Density-matrix bounds for chlorine azide (ClNNN) as Cl–N1–N2 bends, (8e, 8o)

The model geometry is planar Cs, with these bond lengths in Å: N1–Cl 1.71; N1–N2 1.23; N2–N3 1.13. Angles: N1–N2–N3 180°, Cl–N1–N2 116°. From there the angle Cl–N1–N2 is set to θ = 90°, 105°, 120°, 135°, 150°, 165° and 180°, the two arms turning rigidly in the molecular plane. At each point H is the Coulomb Hamiltonian of 8 electrons in the 8 natural orbitals of a ¹A′ CASSCF/cc-pVDZ solution, with 15 inner orbitals (12 a′, 3 a″) kept full. This finite model is defined by its integrals in double precision, and its lower bounds say nothing about the continuum.

Orbitals at 120° (Cs labels; main atomic weights):
1 (a′): σ(N1–N2); N1 2p 46%, N2 2p 33%
2 (a′): σ(N1–Cl); N1 2p 39%, Cl 3p 34%
3 (a″): nonbonding π; N3 2p 49%, N1 2p 48%
4 (a′): mixed; N3 2p 43%, N2 2p 32%
5 (a′): in-plane π*(N2–N3); N3 2p 51%, N2 2p 34%
6 (a″): π*(N–N); N2 2p 38%, N3 2p 34%
7 (a′): σ*(N1–Cl); Cl 3p 37%, N1 2p 37%
8 (a′): σ*(N1–N2); N1 2p 42%, N2 2s 28%

E(θ) is H's lowest singlet eigenvalue, in millihartree (mEh) from −622.713 hartree. The correlation energy will mean its depth below the restricted Hartree–Fock solution of H that is reached from Φ, the closed-shell determinant of these orbitals with most weight in that state. How do the lower bounds hold up along this path, and do MP2 or coupled cluster fall below them?

Energy bounds are rounded outwards (lower ones down, upper ones up), and MP2, CCSD and CCSD(T) energies towards E. The bounds' gaps, and the percentages that follow, come from the printed numbers.

⟨H⟩ is linear in the one- and two-electron density matrices (the moments), so its minimum under conditions that every state obeys is a lower bound, here certified in interval arithmetic. The minimizing moments are called the optimum. With annihilators a, occupations n = a†a and their total N, ⟨B†B⟩ ≥ 0 for any linear combination B of monomials aa (D), a†a† (Q) or a†a (G). For aaa (T1) or a†aa (T2), the three-electron terms cancel in ⟨B†B + BB†⟩ ≥ 0. The moments are spin-invariant, and obey the sum rules ⟨X(N − 8)⟩ = ⟨XS_z⟩ = 0 for X = 1 or a†a.

Full CI gives the trial state Ψ (¹A′), which is numerically exact, so the gaps below are the lower bounds' own slack.
θ | natural occupations | weight of Φ | correlation energy | E ≤
90° | 1.98 1.96 1.93 1.93 0.08 0.07 0.04 0.02 | 0.90 | 141 | −118.137
105° | 1.98 1.96 1.93 1.93 0.07 0.07 0.04 0.02 | 0.90 | 141 | −145.085
120° | 1.98 1.96 1.93 1.92 0.08 0.07 0.04 0.02 | 0.90 | 142 | −143.015
135° | 1.98 1.96 1.93 1.92 0.08 0.07 0.04 0.02 | 0.90 | 145 | −124.711
150° | 1.98 1.96 1.92 1.91 0.08 0.07 0.05 0.02 | 0.90 | 148 | −98.310
165° | 1.98 1.96 1.94 1.94 0.06 0.06 0.04 0.02 | 0.91 | 152 | −74.781
180° | 1.98 1.96 1.94 1.94 0.06 0.06 0.04 0.02 | 0.92 | 153 | −65.887

Lower bounds, with each gap as a share of the correlation energy:
θ | DQ | DQG | DQG+T1 | DQG+T1+T2
90° | −934 (579%) | −135.56 (12%) | −124.33 (4.4%) | −119.434 (0.92%)
105° | −1178 (733%) | −164.35 (14%) | −151.83 (4.8%) | −146.352 (0.90%)
120° | −1249 (779%) | −163.1 (14%) | −150.16 (5.0%) | −144.315 (0.92%)
135° | −1257 (781%) | −145.2 (14%) | −132.33 (5.3%) | −126.081 (0.94%)
150° | −1210 (751%) | −118.5 (14%) | −106.41 (5.5%) | −99.740 (0.97%)
165° | −1072 (656%) | −92.00 (11%) | −82.68 (5.2%) | −75.899 (0.74%)
180° | −1087 (667%) | −81.88 (10%) | −73.59 (5.0%) | −66.952 (0.70%)
mean seconds | 0.2 | 0.3 | 0.7 | 5.7

Next is the DQG optimum, uncertified. An eigenvalue is the least value of a condition's mean square over B with coefficients of norm 1 (– if above −10⁻⁵).
θ | DQG gap | largest difference from Ψ's occupations | T1 eigenvalue | T2 eigenvalue | gap closed by T1
90° | 17.423 | 0.011 | −0.012 | −0.019 | 64%
105° | 19.265 | 0.013 | −0.013 | −0.020 | 65%
120° | 20.085 | 0.014 | −0.014 | −0.021 | 64%
135° | 20.489 | 0.014 | −0.014 | −0.022 | 63%
150° | 20.19 | 0.015 | −0.014 | −0.023 | 60%
165° | 17.219 | 0.015 | −0.011 | −0.015 | 54%
180° | 15.993 | 0.015 | −0.0096 | −0.012 | 52%

At 120°, Ψ has the leading weights |22220000⟩ 0.900, |22020200⟩ 0.022, |22202000⟩ 0.020 (digits are occupations of that point's natural orbitals, in order). The DQG optimum violates T2, for example on orbitals 3 [nonbonding π], 4 [mixed] and 6 [π*(N–N)]. Take B₁ = a†₄↓a₄↑a₃↑ and B₂ = a†₆↓a₆↑a₃↑ (braces are anticommutators).
rounded mean of | Ψ | DQG
{B₁†, B₁} = n₃↑n₄↑(1−n₄↓) + (1−n₃↑)(1−n₄↑)n₄↓ = n₄↓ + n₃↑n₄↑ − n₃↑n₄↓ − n₄↑n₄↓ | 0.0114 | 0.0065
{B₂†, B₂} = n₃↑n₆↑(1−n₆↓) + (1−n₃↑)(1−n₆↑)n₆↓ | 0.0013 | 0.0000
{B₁†, B₂} = [n₃↑ + (1−n₃↑)]a†₄↑a†₆↓a₆↑a₄↓ = a†₄↑a†₆↓a₆↑a₄↓ | 0.0020 | 0.0053
In the last column B₂ has a mean square of about zero, which by Cauchy–Schwarz leaves no room for such a cross term. For B = B₁ − B₂, ⟨B†B + BB†⟩ = 0.0065 + 0.0000 − 2×0.0053 = −0.0041, against 0.0087 in Ψ. Alone, this 2×2 block gives E ≥ −162.94, closing 0.8% of the gap.

That optimum also violates T1, for example on orbitals 3 [nonbonding π], 4 [mixed], 5 [in-plane π*(N2–N3)] and 6 [π*(N–N)]. Take B₁ = a₅↓a₄↑a₃↑ and B₂ = a₆↑a₃↓a₃↑.
rounded mean of | Ψ | DQG
{B₁†, B₁} = n₃↑n₄↑n₅↓ + (1−n₃↑)(1−n₄↑)(1−n₅↓) = 1 − n₃↑ − n₄↑ − n₅↓ + n₃↑n₄↑ + n₃↑n₅↓ + n₄↑n₅↓ | 0.0099 | 0.0032
{B₂†, B₂} = n₃↑n₃↓n₆↑ + (1−n₃↑)(1−n₃↓)(1−n₆↑) | 0.0006 | −0.0004
{B₁†, B₂} = [n₃↑ + (1−n₃↑)]a†₄↑a†₅↓a₆↑a₃↓ = a†₄↑a†₅↓a₆↑a₃↓ | −0.0013 | −0.0045
The last column's −0.0004 for B₂ is already impossible, and the cross term makes it worse. For B = B₁ + B₂, ⟨B†B + BB†⟩ = 0.0032 − 0.0004 − 2×0.0045 = −0.0062, against 0.0079 in Ψ. Alone, this 2×2 block gives E ≥ −162.95, closing 0.7% of the gap.

At 135°, where the DQG gap is largest in mEh, Ψ has the leading weights |22220000⟩ 0.898, |22020200⟩ 0.021, |22202000⟩ 0.020. The DQG optimum violates T2, for example on orbitals 3 [nonbonding π], 4 [mixed] and 6 [π*(N–N)]. Take B₁ = a†₄↓a₄↑a₃↑ and B₂ = a†₆↓a₆↑a₃↑.
rounded mean of | Ψ | DQG
{B₁†, B₁} = n₃↑n₄↑(1−n₄↓) + (1−n₃↑)(1−n₄↑)n₄↓ = n₄↓ + n₃↑n₄↑ − n₃↑n₄↓ − n₄↑n₄↓ | 0.0129 | 0.0075
{B₂†, B₂} = n₃↑n₆↑(1−n₆↓) + (1−n₃↑)(1−n₆↑)n₆↓ | 0.0016 | 0.0003
{B₁†, B₂} = [n₃↑ + (1−n₃↑)]a†₄↑a†₆↓a₆↑a₄↓ = a†₄↑a†₆↓a₆↑a₄↓ | 0.0023 | 0.0058
In the last column the cross term's size exceeds the Cauchy–Schwarz limit √(0.0075×0.0003) = 0.0015. For B = B₁ − B₂, ⟨B†B + BB†⟩ = 0.0075 + 0.0003 − 2×0.0058 = −0.0038, against 0.0099 in Ψ. Alone, this 2×2 block gains next to nothing.

That optimum also violates T1, for example on orbitals 3 [nonbonding π], 4 [mixed], 5 [in-plane π*(N2–N3)] and 6 [π*(N–N)]. Take B₁ = a₆↑a₄↓a₄↑ and B₂ = a₅↓a₄↑a₃↑.
rounded mean of | Ψ | DQG
{B₁†, B₁} = n₄↑n₄↓n₆↑ + (1−n₄↑)(1−n₄↓)(1−n₆↑) = 1 − n₄↑ − n₄↓ − n₆↑ + n₄↑n₄↓ + n₄↑n₆↑ + n₄↓n₆↑ | 0.0474 | 0.0505
{B₂†, B₂} = n₃↑n₄↑n₅↓ + (1−n₃↑)(1−n₄↑)(1−n₅↓) | 0.0108 | 0.0029
{B₁†, B₂} = −[n₄↑ + (1−n₄↑)]a†₄↓a†₆↑a₅↓a₃↑ = −a†₄↓a†₆↑a₅↓a₃↑ | −0.0155 | −0.0186
In the last column the cross term's size exceeds the Cauchy–Schwarz limit √(0.0505×0.0029) = 0.0121. For B = B₁ + 2B₂, ⟨B†B + BB†⟩ = 0.0505 + 4×0.0029 − 4×0.0186 = −0.0123, against 0.0286 in Ψ. Alone, this 2×2 block gains next to nothing.

At 180°, Ψ has the leading weights |22220000⟩ 0.918, |22111100⟩ 0.017, |22022000⟩ 0.011. The DQG optimum violates T1, for example on orbitals 1 [σ(N1–N2)], 2 [σ(N1–Cl)], 7 [σ*(N1–Cl)] and 8 [σ*(N1–N2)]. Take B₁ = a₈↑a₇↑a₁↑ and B₂ = a₈↑a₇↑a₂↑.
rounded mean of | Ψ | DQG
{B₁†, B₁} = n₁↑n₇↑n₈↑ + (1−n₁↑)(1−n₇↑)(1−n₈↑) = 1 − n₁↑ − n₇↑ − n₈↑ + n₁↑n₇↑ + n₁↑n₈↑ + n₇↑n₈↑ | 0.0009 | 0.0011
{B₂†, B₂} = n₂↑n₇↑n₈↑ + (1−n₂↑)(1−n₇↑)(1−n₈↑) | 0.0019 | 0.0004
{B₁†, B₂} = [n₇↑n₈↑ − (1−n₇↑)(1−n₈↑)]a†₁↑a₂↑ = −(1 − n₇↑ − n₈↑)a†₁↑a₂↑ | 0.0009 | 0.0029
In the last column the cross term's size exceeds the Cauchy–Schwarz limit √(0.0011×0.0004) = 0.0007. For B = B₁ − B₂, ⟨B†B + BB†⟩ = 0.0011 + 0.0004 − 2×0.0029 = −0.0043, against 0.0010 in Ψ. Alone, this 2×2 block, the better of two tried, gives E ≥ −81.60, closing 1.8% of the gap.

MP2, CCSD (iterated from the CISD amplitudes) and CCSD(T) are floating-point values for the same H, on the restricted Hartree–Fock solution that Φ relaxes to. A value below a lower bound is marked with the first rung that shows it. Unmarked values lie above E.
θ | HOMO–LUMO gap (hartree) | MP2 | CCSD | CCSD(T)
90° | 0.64 | −95.1 | −115.8 | −116.75
105° | 0.58 | −123.3 | −142.7 | −143.74
120° | 0.56 | −121.9 | −140.6 | −141.63
135° | 0.54 | −105.1 | −122.0 | −123.21
150° | 0.53 | −82.7 | −95.2 | −96.63
165° | 0.60 | −77.0 < DQG+T1+T2 | −71.6 | −73.32
180° | 0.62 | −68.8 < DQG+T1+T2 | −63.0 | −64.42
MP2 is below this H's exact energy at 165° and 180°, at 180° by at least −66.952 − (−68.8) = 1.848 mEh (1.2% of the correlation energy).

One point's lower bound and another's upper bound enclose E(180°) − E(105°), which the trial energies put at 79.198.
conditions | at least | at most | width over that
DQG | −81.88 − (−145.085) = 63.205 | −65.887 − (−164.35) = 98.463 | 45%
DQG+T1 | −73.59 − (−145.085) = 71.495 | −65.887 − (−151.83) = 85.943 | 18%
DQG+T1+T2 | −66.952 − (−145.085) = 78.133 | −65.887 − (−146.352) = 80.465 | 2.9%
DQG+T1+T2 proves that 105° is the lowest of these points in this orbital space, whereas DQG+T1 cannot rule out 120°.